Anticommutation bounds for the Kitaev model in a field on a square prism

With Pauli matrices X, Y, Z on 8 sites, H is the sum of
−XᵢXⱼ on i–j = 1–2, 3–4, 5–6, 7–8
−2YᵢYⱼ on i–j = 1–4, 2–3, 5–8, 6–7
−2ZᵢZⱼ on i–j = 1–5, 2–6, 3–7, 4–8
−Zᵢ on every site
Bound its lowest eigenvalue E₀.

Bounds, including those on the stars' eigenvalues, are rounded outwards (lower ones down, upper ones up). Percentages come from the printed bounds.

The 20 terms alone give E₀ ≥ −12×1 − 8×2 = −28. If strings P anticommute in pairs, (Σ cP)² = Σ c². Split H into such groups, and add up their minima:
  −X₁X₂ − 2Y₂Y₃ − 2Z₂Z₆ ≥ −3
  −X₃X₄ − 2Y₁Y₄ − 2Z₄Z₈ ≥ −3
  −X₅X₆ − 2Y₅Y₈ − 2Z₁Z₅ ≥ −3
  −X₇X₈ − 2Y₆Y₇ − 2Z₃Z₇ ≥ −3
  the 8 terms left, one by one, ≥ −8
So E₀ ≥ −4×3 − 8×1 ≥ −20.000.

Halving some terms between two groups does better:
  −0.5X₁X₂ − Y₂Y₃ − 2Z₂Z₆ ≥ −√5.25
  −0.5X₁X₂ − Y₂Y₃ − Z₂ ≥ −1.5
  −0.5X₃X₄ − Y₁Y₄ − 2Z₄Z₈ ≥ −√5.25
  −0.5X₃X₄ − Y₁Y₄ − Z₄ ≥ −1.5
  −0.5X₅X₆ − Y₅Y₈ − 2Z₁Z₅ ≥ −√5.25
  −0.5X₅X₆ − Y₆Y₇ − Z₆ ≥ −1.5
  −0.5X₇X₈ − Y₅Y₈ − Z₈ ≥ −1.5
  −0.5X₇X₈ − Y₆Y₇ − 2Z₃Z₇ ≥ −√5.25
  the 4 terms left, one by one, ≥ −4
So E₀ ≥ −4×√5.25 − 4×1.5 − 4×1 ≥ −19.166.

Or split H into stars, each with the field on a site and half of each of its bonds. Their lowest eigenvalues are at least −2.292 for {1…8}, so E₀ ≥ −18.336.

From above, take a stabilizer state with Z₁ = Z₂ = Z₃ = Z₄ = Z₅ = Z₆ = Z₇ = Z₈ = +1. Then Z₁Z₅ = Z₁·Z₅ = +1, Z₂Z₆ = Z₂·Z₆ = +1, Z₃Z₇ = Z₃·Z₇ = +1 and Z₄Z₈ = Z₄·Z₈ = +1. The other 8 terms average 0, as each anticommutes with one of these (X₁X₂ with Z₁, X₃X₄ with Z₃, X₅X₆ with Z₅, X₇X₈ with Z₇, Y₁Y₄ with Z₁, Y₂Y₃ with Z₂, Y₅Y₈ with Z₅, Y₆Y₇ with Z₆). So E₀ ≤ −4×2 − 8×1 = −16.

Diagonalization certifies −17.69270 ≤ E₀ ≤ −17.69269. Relative to that upper bound, the groups are 8.3% off, the stars 3.6% and the stabilizer state 9.6%. A moment bound minimizes ⟨H⟩ requiring only ⟨O†O⟩ ≥ 0, for O in the span of 1 and:
  the 24 single Paulis (14 moments after symmetry): E₀ ≥ −20.650, 17% off
  the 20 terms, knowing only which anticommute (Lovász): E₀ ≥ −18.331, 3.6% off
  the terms, with their true products (31 moments): E₀ ≥ −17.865, 0.97% off
  + all strings on a site or bond (115 moments, 0.1 s): E₀ ≥ −17.6970, 0.024% off
  + products of touching terms (162 moments, 0.2 s): E₀ ≥ −17.6944, 0.0097% off
  + products of any two terms (384 moments, 2 s): E₀ ≥ −17.69270, <0.001% off

Uncertified means of each type of term:
term | Lovász | last relaxation | a ground state
XX | 0.218 | 0.167 | 0.167
YY | 0.436 | 0.343 | 0.343
ZZ | 0.873 | 0.866 | 0.866
Z | 0.873 | 0.919 | 0.919